Torsional levels of 2-chloro-1,1-difluoroethane

Let φ be the H–C–C–Cl dihedral angle of 2-chloro-1,1-difluoroethane (SMILES FC(F)CCl). In cm⁻¹, on 2π-periodic functions,

H = −(d/dφ)F(d/dφ) + V, F = 0.897 + 0.002 cos φ − 0.072 cos 2φ,
V = 960 − 457 cos φ − 203 cos 2φ + 792 cos 3φ.

V was fitted to MP2/def2-TZVP energies along a relaxed scan (rms error 8 cm⁻¹), and F to the inverse reduced moment of inertia; the rounded numbers define H. Let E₀ < E₁ < … be the levels whose states are even in φ. Bound the ground level E₀ and the spacings above it, and find what they prove about the shape of 2-chloro-1,1-difluoroethane. All claims are about this model, not about experiment.

Bounds, including derived ones, the tabulated min U and any figure marked "at least" or "at most", are rounded outwards (lower ones down, upper ones up). Percentages come from the printed numbers.

Between 0° and 180°, V peaks at 0° (1092.0) and 120° (2082.1). The well at 54° has V = 0.841 and V″ = 6781.57, so its harmonic quantum is √(2·0.919993·6781.57) = 111.705 and its harmonic ground level 56.694. The well at 180° has V = 422.000 and V″ = 7483.00, so its harmonic quantum is √(2·0.823000·7483.00) = 110.982 and its harmonic ground level 477.491.

For any S(φ), Barta's inequality with exp S gives E₀ ≥ min U, where U = V − (FS′)′ − FS′². A cosine series S makes U a polynomial in cos φ, whose minimum is checked by Sturm's theorem.

S = 29 cos φ − 12 cos 2φ gives U ≈ 310.0 + 193.3 cos φ + 171.8 cos 2φ + 140.1 cos 3φ + 246.0 cos 4φ + 25.3 cos 5φ − 10.4 cos 6φ, with the minima 29.6 at 53° and 43.7 at 134°.

S = −4.456 cos φ + 6.087 cos 2φ − 8.09 cos 3φ gives a U with the minima 54.53 at 50°, 54.53 at 61° and 54.65 at 154°.

S = 23.978 cos φ − 11.8764 cos 2φ − 0.802 cos 3φ − 1.8474 cos 4φ gives a U with the minima 55.09 at 49°, 55.09 at 59° and 55.11 at 154°.

cosines in S | best min U found | distance to the upper bound 56.102104, relative to the zero-point energy 55.3 | time
1 | 0.8 | 100% | 60 ms
2 | 29.6 | 48% | 100 ms
3 | 54.5 | 2.9% | 200 ms
4 | 55.0 | 2.0% | 200 ms
6 | 56.030 | 0.13% | 400 ms
8 | 56.083 | 0.035% | 600 ms
12 | 56.10152 | 0.0011% | 1.1 s

Excited levels need another argument. Keep cos mφ for m ≤ M. Within the omitted waves H ≥ 0.823m², and only the first 3 of them couple back, so a finite matrix bounds every level from below. That floor passes E₄ only from m ≈ √(477.1/0.823) = 24.1. The upper ends are Ritz values, and the results after this table use M = 48. Rows that would repeat the one above are left out.

M | E₀ | E₄ | time
8 | [−198, 94] | [139, 1012] | 10 ms
16 | [−35, 58] | [211, 480] | 10 ms
24 | [56.090, 56.108] | [349, 478] | 20 ms
32 | [56.102090, 56.102116] | [477.13340, 477.13364] | 30 ms
40 | [56.102103, 56.102104] | [477.133589, 477.133590] | 40 ms

In this table Barta's bound with 4 cosines is passed at M = 24. The lowest harmonic level, 56.694, is too high by at least 0.59.

With E₁ in [165.4072, 165.4073], the spacing E₁ − E₀ is 109.30 to 109.31. The same truncation works in the other sector, where the bounds are subtracted before rounding. Among sin mφ, the lowest level is at most 4×10⁻⁹ above E₀. E₀ is about 1035.9 below the lowest peak, at 0°.

Which levels belong to the well at 180°? A Ritz vector's residual, over the certified distance to the neighbouring levels, bounds the error in any probability (Davis–Kahan), here by 0.0002. The weights from 120° to 180°, with its symmetric images, are:

level | energy | weight
E₀ | [56.102103, 56.102104] | ≤ 0.001
E₁ | [165.4072, 165.4073] | ≤ 0.001
E₂ | [272.2243, 272.2244] | ≤ 0.001
E₃ | [376.4380, 376.4381] | ≤ 0.001
E₄ | [477.133589, 477.133590] | ≥ 0.999

So E₄ is the first of these levels to lie mostly in that range, and it is below the well's rim, 2082.1. That conformer of 2-chloro-1,1-difluoroethane is 421.03 to 421.04 cm⁻¹ above the ground level. Against the well at 54°, the minima alone would say 421.16, and the harmonic levels 420.80.

Gaps and ratios use the printed bounds unless stated. Intermediate decimals and uncertified values are each rounded from full precision.